Free energy of a mixed-spin Heisenberg cluster of six sites

Quantum spins a, b, c, d, f of size 3/2 and e of size 1 have H = ΣJ S·S′ = a·e + b·e + c·e + d·e − (a·f + b·d + c·d). With ħ and Boltzmann's constant 1, bound F = −T ln Z at T = 2.

Bounds are rounded outwards (lower ones down, upper ones up), and the gaps between them come from the printed numbers.

There are 4⁵ × 3 = 3072 states. With X = S(S + 1) = 15/4 and 2, the means mₙ of Hⁿ over them are m₁ = 0, m₂ = ΣJ²XX′/3 = (4×2×(15/4) + 3×(15/4)²)/3 = 385/16 and, with two triangles, bde and cde, m₃ = (2/3)ΣΠ(JX) − ΣJ³XX′/6 = (2/3)(−2×225/8) − (−195/16)/6 = −1135/32. Exact integer traces give the next ones as 417465/256, −1595745/256, 687871785/4096, −8429928185/8192.

Adding angular momenta, e·(a + b + c + d) ≥ −7, −a·f ≥ −9/4 and −d·(b + c) ≥ −9/2, so H ≥ −55/4. Likewise e·(a + b + c + d) ≤ 6, −a·f ≤ 15/4 and −d·(b + c) ≤ 6, so H ≤ 63/4.

Z/3072 is the mean over the spectrum of φ(x) = exp(−(1/2)x), whose derivatives alternate in sign. A Gauss, Radau or Lobatto rule replaces the spectrum by a few weighted nodes with the same first K moments. It fixes none, one or both of those two ends as nodes, and the others are the roots of an orthogonal polynomial. By Hermite's remainder it overestimates Z if it has a node at −55/4, and otherwise underestimates it.
K = 2: Radau gives (7/62) φ(−55/4) + (55/62) φ(7/4) ≈ 109.26 + 0.37, so F ≥ −25.455.
   Radau gives (567/622) φ(−55/36) + (55/622) φ(63/4) ≈ 1.9568 + 3×10⁻⁵, so F ≤ −17.402.
K = 3: Lobatto gives 0.07385 φ(−55/4) + 0.8861 φ(535/1232) + 0.04004 φ(63/4) ≈ 71.47 + 0.71 + 2×10⁻⁵, so F ≥ −24.619.
   Gauss, from the roots of 1232x² + 1816x − 29645, gives 0.42571 φ(−5.6974) + 0.5743 φ(4.223) ≈ 7.350 + 0.070, so F ≤ −20.068.
K = 4: Radau, from the roots of 285296x² − 705232x − 4894845, gives 0.033539 φ(−55/4) + 0.56806 φ(−3.0866) + 0.39840 φ(5.5585) ≈ 32.46 + 2.66 + 0.02, so F ≥ −23.179.
   Radau, from the roots of 487312x² + 2007824x − 9755855, gives 0.3089 φ(−6.986) + 0.6773 φ(2.866) + 0.01380 φ(63/4) ≈ 10.16 + 0.16 + 5×10⁻⁶, so F ≤ −20.728.
K = 5: Lobatto, from the roots of x² − 0.083403x − 18.194, gives 0.025599 φ(−55/4) + 0.4593 φ(−4.224) + 0.5087 φ(4.307) + 0.006409 φ(63/4) ≈ 24.77 + 3.80 + 0.06 + 2×10⁻⁶, so F ≥ −22.770.
   Gauss, from the roots of x³ + 2.9779x² − 63.381x − 36.186, gives 0.14122 φ(−9.346) + 0.61835 φ(−0.5590) + 0.24043 φ(6.927) ≈ 15.11 + 0.82 + 0.01, so F ≤ −21.597.
K = 6: Radau, from the roots of x³ − 2.724x² − 49.29x + 61.65, gives 0.016577 φ(−55/4) + 0.2574 φ(−6.431) + 0.5765 φ(1.206) + 0.1495 φ(7.949) ≈ 16.04 + 6.41 + 0.32 + 0.003, so F ≥ −22.312.
   Radau, from the roots of x³ + 6.2179x² − 50.031x − 101.05, gives 0.102034 φ(−10.1625) + 0.5516 φ(−1.747) + 0.3435 φ(5.692) + 0.002872 φ(63/4) ≈ 16.425 + 1.321 + 0.020 + 1×10⁻⁶, so F ≤ −21.814.

Twenty traces took 4 s. Gaps are relative to −T ln 3072 − F, which is 6.04 at the last row's midpoint, and some odd K are skipped.
K | F ≥ | F ≤ | gap
6 | −22.312 | −21.814 | 8.2%
7 | −22.209 | −22.020 | 3.1%
8 | −22.131 | −22.064 | 1.1%
9 | −22.116 | −22.095 | 0.35%
10 | −22.1067 | −22.1008 | 0.098%
12 | −22.10443 | −22.10404 | 0.0065%
14 | −22.104289 | −22.104270 | 0.00031%
15 | −22.1042841 | −22.1042803 | 6.3×10⁻⁵%
For the lower bound at K = 6, the bond-by-bond floor −67/4 gives −22.737, and the floor −13.71 from a certified diagonalization gives −22.307.

The susceptibility has χT = tr M²e^(−H/T)/Z, with M = ΣSᶻ. The same rules bound that trace, on the spectrum weighted by M², and it is divided by the opposite bound on Z. The mean of M² over all states is ΣX/3 = 83/12, that of M²H is (2/9)ΣJXX′ = −65/24, and higher powers of H give 10905/64, −106885/192, 39344075/3072, −522235375/6144. With K = 12:
T | F ≥ | F ≤ | χT ≥ | χT ≤
8 | −65.824 | −65.823 | 7.326 | 7.327
4 | −35.348 | −35.347 | 8.001 | 8.002
2 | −22.105 | −22.104 | 9.870 | 9.875
1 | −17.13 | −17.09 | 12.23 | 12.86
1/2 | −15.29 | −15.06 | 10.44 | 21.44